A sum of squares for a compass model on an infinite decorated chain of three sites per cell

Each site has a spin ½ with Pauli matrices X, Y, Z, and a string is a product of these. H is the sum of h over all shifts of the site numbers by multiples of 3. Enclose the ground-state energy per cell, e₀, for
  (a) h = −2X₁X₂ − 3Z₁Z₃ − Z₁Z₅ − Y₂Y₆ − 2X₃X₆
  (b) h = 2X₁X₂ + Z₁Z₃ + X₁X₅ + 2Y₂Y₆ + 2X₃X₆

Bounds are rounded outwards (lower ones down, upper ones up). Unless stated otherwise, percentages come from the rounded numbers as printed.

(a) Giving each term its own lowest eigenvalue, e₀ ≥ −9. The aim is to write the energy as a constant plus squares A†A, whose means cannot be negative. H is unchanged by shifts. Average the ground state over them, and write ≃ between operators that then have equal means. In A†A, two strings with real coefficients leave a cross term only if they commute, and a relative factor i reverses that. Take
  A₁ = 2 − Z₁Z₅ − 2X₄X₅ − iY₄X₅Z₆
    A₁†A₁ = 10 − 4Z₁Z₅ − 8X₄X₅ − 2Z₁Y₄Y₅Z₆ − 4Z₄Z₆ ≃ 10 − 4Z₁Z₅ − 8X₁X₂ − 2Z₁Y₄Y₅Z₆ − 4Z₁Z₃
  A₂ = 4 − 6Z₄Z₆ + iZ₁X₄Y₅ − 2iY₂Z₄X₆ + 4iX₃Z₄Y₆
    A₂†A₂ = 73 − 48Z₄Z₆ + 12Z₁Y₄Y₅Z₆ − 24Y₂Y₆ − 48X₃X₆ ≃ 73 − 48Z₁Z₃ + 12Z₁Y₄Y₅Z₆ − 24Y₂Y₆ − 48X₃X₆
Let W = 6A₁†A₁ + A₂†A₂, and compare it with the energy term by term:
operator | coefficient in W | in 24h
X₁X₂ | 6·(−8) = −48 | −48
Z₁Z₃ | 6·(−4) − 48 = −72 | −72
Z₁Z₅ | 6·(−4) = −24 | −24
Y₂Y₆ | −24 | −24
X₃X₆ | −48 | −48
Z₁Y₄Y₅Z₆ | 6·(−2) + 12 = 0 | 0
1 | 6·10 + 73 = 133 | 0
So 24h ≃ W − 133. As ⟨W⟩ ≥ 0, e₀ ≥ −133/24 ≥ −5.5417.

For an upper bound, take these blocks side by side (unnormalized, with Z = 1 on ↑), repeated every six sites:
  3|↑↑↑⟩ + 2|↑↑↓⟩ + 3|↓↓↑⟩ + 6|↓↓↓⟩ on sites 1, 2 and 3, with ⟨Z₁⟩ = ⟨Z₂⟩ = −16/29, ⟨Y₂⟩ = ⟨Y₃⟩ = 0, ⟨X₃⟩ = 24/29, ⟨X₁X₂⟩ = 21/29, ⟨Z₁Z₃⟩ = 16/29
  3|↑↑↑⟩ + 2|↑↑↓⟩ + 3|↓↓↑⟩ + 6|↓↓↓⟩ on sites 4, 5 and 6, with ⟨Z₄⟩ = ⟨Z₅⟩ = −16/29, ⟨Y₅⟩ = ⟨Y₆⟩ = 0, ⟨X₆⟩ = 24/29, ⟨X₄X₅⟩ = 21/29, ⟨Z₄Z₆⟩ = 16/29
A term's mean is the product of its parts' means in the blocks. The terms of h and of its shift by 3 give e₀ ≤ [−2·(21/29) − 3·(16/29) − (−16/29)·(−16/29) − 2·(24/29)·(24/29) − 2·(21/29) − 3·(16/29) − (−16/29)·(−16/29) − 2·(24/29)·(24/29)]/2 = −4018/841 ≤ −4.7776.

Hence −5.5417 ≤ e₀ ≤ −4.7776, a gap of 16% of the trial energy's depth below the spectrum's mean (at 0). A ring of 12 sites gives −5.118 (uncertified). Of the unrounded lower bound's slack in that ring, in shares rounded to add up, the squares in turn hold 30%, 70%.

(b) Term by term, e₀ ≥ −8. Average as before. Take
  A₁ = 8X₁X₂ − 2Z₁Z₃ − 4iY₁X₂Z₃ + 7X₂X₅
    A₁†A₁ = 133 + 64Z₁Z₃ + 112X₁X₅ + 16X₁X₂ − 28Z₁X₂Z₃X₅
  A₂ = 8 + 7X₁X₂ + 4Y₂Y₆ − iY₁Z₃X₅
    A₂†A₂ = 130 + 112X₁X₂ + 64Y₂Y₆ + 14Z₁X₂Z₃X₅
  A₃ = 4 + 4X₃X₆ + Z₄Z₆ + 2iY₂X₃Z₆
    A₃†A₃ = 37 + 32X₃X₆ + 8Z₄Z₆ + 16Y₂Y₆ ≃ 37 + 32X₃X₆ + 8Z₁Z₃ + 16Y₂Y₆
Let W = A₁†A₁ + 2A₂†A₂ + 7A₃†A₃:
operator | in W | in 120h
X₁X₂ | 16 + 2·112 = 240 | 240
Z₁Z₃ | 64 + 7·8 = 120 | 120
X₁X₅ | 112 | 120
Y₂Y₆ | 2·64 + 7·16 = 240 | 240
X₃X₆ | 7·32 = 224 | 240
Z₁X₂Z₃X₅ | −28 + 2·14 = 0 | 0
1 | 133 + 2·130 + 7·37 = 652 | 0
So 120h ≃ W − 652 + 8X₁X₅ + 16X₃X₆. As ⟨W⟩ ≥ 0 and no string's mean exceeds 1 in size, e₀ ≥ (−652 − 8 − 16)/120 = −169/30 ≥ −5.6334.

For an upper bound, take these blocks side by side, repeated every six sites:
  3|↑↑↑⟩ + 4|↑↑↓⟩ − 4|↑↓↑⟩ − 3|↑↓↓⟩ + 3|↓↑↑⟩ + 4|↓↑↓⟩ − 4|↓↓↑⟩ − 3|↓↓↓⟩ on sites 1, 2 and 6, with ⟨X₁⟩ = 1, ⟨Z₁⟩ = ⟨Z₆⟩ = 0, ⟨X₂⟩ = ⟨X₁X₂⟩ = −24/25, ⟨X₆⟩ = 24/25, ⟨Y₂Y₆⟩ = −7/25
  4|↑↑↑⟩ − 3|↑↑↓⟩ − 3|↑↓↑⟩ + 4|↑↓↓⟩ + 4|↓↑↑⟩ − 3|↓↑↓⟩ − 3|↓↓↑⟩ + 4|↓↓↓⟩ on sites 4, 5 and 9, with ⟨X₄⟩ = 1, ⟨Z₄⟩ = ⟨Z₉⟩ = 0, ⟨X₅⟩ = ⟨X₉⟩ = ⟨X₄X₅⟩ = −24/25, ⟨Y₅Y₉⟩ = −7/25
The terms of h and of its shift by 3 give e₀ ≤ [2·(−24/25) − 24/25 + 2·(−7/25) + 2·(−24/25)·(24/25) + 2·(−24/25) − 24/25 + 2·(−7/25) + 2·(24/25)·(−24/25)]/2 = −5.2832.

Hence −5.6334 ≤ e₀ ≤ −5.2832, a gap of 6.6% of the trial energy's depth below the spectrum's mean (at 0). A ring of 12 sites gives −5.358. The squares hold 18%, 23%, 53%, and the leftover terms 6%.